Temple's bound for H₈⁷⁺ as an octagon

Nuclei 1–8, each of charge 1, are fixed in order around a regular octagon of side 1 about the origin of the xy plane, with 1 on the x axis. An electron in ℝ³, at distances r₁, …, r₈ from them, has H = −½Δ − 1/r₁ − … − 1/r₈ in atomic units. We enclose its ground energy E from a trial function's mean ⟨H⟩ and variance σ².

Bounds are rounded outwards (lower ones down, upper ones up), and gaps come from the printed numbers. Each basis's ⟨H⟩ and Eckart's numerator are rounded up, and ρ and Eckart's denominator down.

The point group D₈h makes all 8 sites equivalent. The distances, which the sums use unrounded, are
site | to 1 | to 2 | to 3 | to 4 | to 5 | to 6 | to 7 | to 8 | others' charge/distance, summed | ⟨H⟩ in its 1s orbital
1 | 0 | 1 | 1.85 | 2.41 | 2.61 | 2.41 | 1.85 | 1 | 4.29 | −4.15

The ground state has no node, so the group leaves it unchanged, and all trial functions below are invariant too. If ρ is at most the next level of that symmetry, then ⟨(H−E)(H−ρ)⟩ ≥ 0, so E ≥ ⟨H⟩ − σ²/(ρ − ⟨H⟩) once ⟨H⟩ < ρ. Birman–Schwinger with N Sturmian shells on each of the 8 sites and a bounded tail certifies these floors under the first three such levels:
N | lowest | second | third | time
2 | −6.49 | −4.49 | −4.25 | 10 ms
4 | −5.33 | −3.16 | −2.65 | 8 ms
6 | −5.26 | −3.05 | −2.54 | 9 ms
8 | −5.25 | −3.04 | −2.52 | 20 ms
12 | −5.25 | −3.03 | −2.52 | 60 ms
20 | −5.243 | −3.026 | −2.514 | 1.1 s
So take ρ = −3.03.

As a first trial function u, add up
10e^(−rᵢ²) + 6e^(−6rᵢ²) for i = 1–8.
With T = −½Δ and V = T − H, normalized u has ⟨T⟩ = 1.03, ⟨V⟩ = 6.09, ‖Tu‖² = 3.13, 2⟨Tu,Vu⟩ = 16.47 and ⟨V²⟩ = 40.12. So ⟨H⟩ is in [−5.07, −5.06] and σ² = ‖Hu‖² − ⟨H⟩² ≈ 3.13 − 16.47 + 40.12 − 25.64, from unrounded integrals, is at most 1.15, which gives E ≥ −5.07 − 1.15/2.03 ≥ −5.64.

Now give each site Gaussians with exponents 0.05×2.5ʲ, j = 0–31 for s, 1–10 for p, 1–6 for d and 2–4 for f, and keep their combinations of that symmetry; the interval integrals take 6.2 s. Temple uses the Ritz vector, and Lehmann's bound is Temple's maximized over the basis, which grows in j or in angular momentum, whichever gives the smaller σ². The split is the percentage of σ² within 0.08 of a site, from 0.08 to 0.8, and beyond 0.8 (uncertified).
basis | size | ⟨H⟩ | σ² ≤ | split | Temple | Lehmann | its gap/(−E)
s, j≤3 | 4 | −5.008 | 1.59 | 28/49/23 | −5.82 | −5.69 | 13%
s, j≤6 | 7 | −5.080 | 0.916 | 49/29/22 | −5.53 | −5.48 | 7.6%
s, j≤10 | 11 | −5.082 | 0.504 | 20/42/38 | −5.33 | −5.30 | 4.2%
sp, j≤10 | 21 | −5.2336 | 0.136 | 63/14/23 | −5.296 | −5.287 | 1.0%
sp, j≤15 | 26 | −5.2336 | 0.0596 | 17/30/53 | −5.261 | −5.249 | 0.29%
spd, j≤15 | 38 | −5.24157 | 0.0135 | 63/11/26 | −5.2477 | −5.2471 | 0.11%
spd, j≤20 | 43 | −5.24157 | 0.00609 | 18/24/58 | −5.2444 | −5.2433 | 0.033%
spdf, j≤20 | 49 | −5.241993 | 0.00188 | 52/19/29 | −5.24285 | −5.24267 | 0.013%
spdf, j≤25 | 54 | −5.241993 | 0.00108 | 17/33/50 | −5.24249 | −5.24231 | 0.0060%
spdf, j≤31 | 60 | −5.241993 | 0.00101 | 11/35/54 | −5.24245 | −5.24227 | 0.0053%
In the last row Temple's bound is 0.00101/2.21 ≈ 0.00046 under ⟨H⟩, and beats the Sturmian floor −5.243.

Raising the top exponent from 477 to 46566 divides σ² by 2.3 and lifts Temple's bound by 0.035, while the unrounded ⟨H⟩ moves by 9×10⁻⁶. In the row sp, j≤15, Lehmann's vector cuts Temple's error, measured from −5.241993, 2.7-fold although only 93% of it is the wanted state; 7% is the last row's second Ritz state, at −3.03.

Leaving out some of the 60 functions moves the two unrounded bounds as follows:
left out | ⟨H⟩ rises by | Lehmann falls by
j>10 | 6.8×10⁻⁶ | 0.016
exponents up to 0.125 | 7.8×10⁻⁶ | 1.7×10⁻⁵
p | 0.0067 | 0.0024
d | 0.0018 | 0.0013
f | 0.00042 | 0.00047

With ρ = −4.49 from N = 2, Temple's last gap would be 0.0013 in place of 0.00046. Ignoring symmetry, ρ couldn't exceed the first excited level, about −4.505 (uncertified), which would widen the gap at least 3.0-fold. Lehmann's method with two levels under ρ = −2.52 gives E ≥ −5.24221. Its floor for the second level of this symmetry is no better than the Sturmian one, which, with the second Ritz value, puts that level in [−3.02600, −3.02551], which is [2.21599, 2.21670] above E. By Eckart's inequality, at most (⟨H⟩ − E)/(ρ − E) ≤ 0.00022/2.21 ≤ 0.00010 of the last Ritz vector's squared norm lies outside the true state. Altogether −5.24221 ≤ E ≤ −5.241993.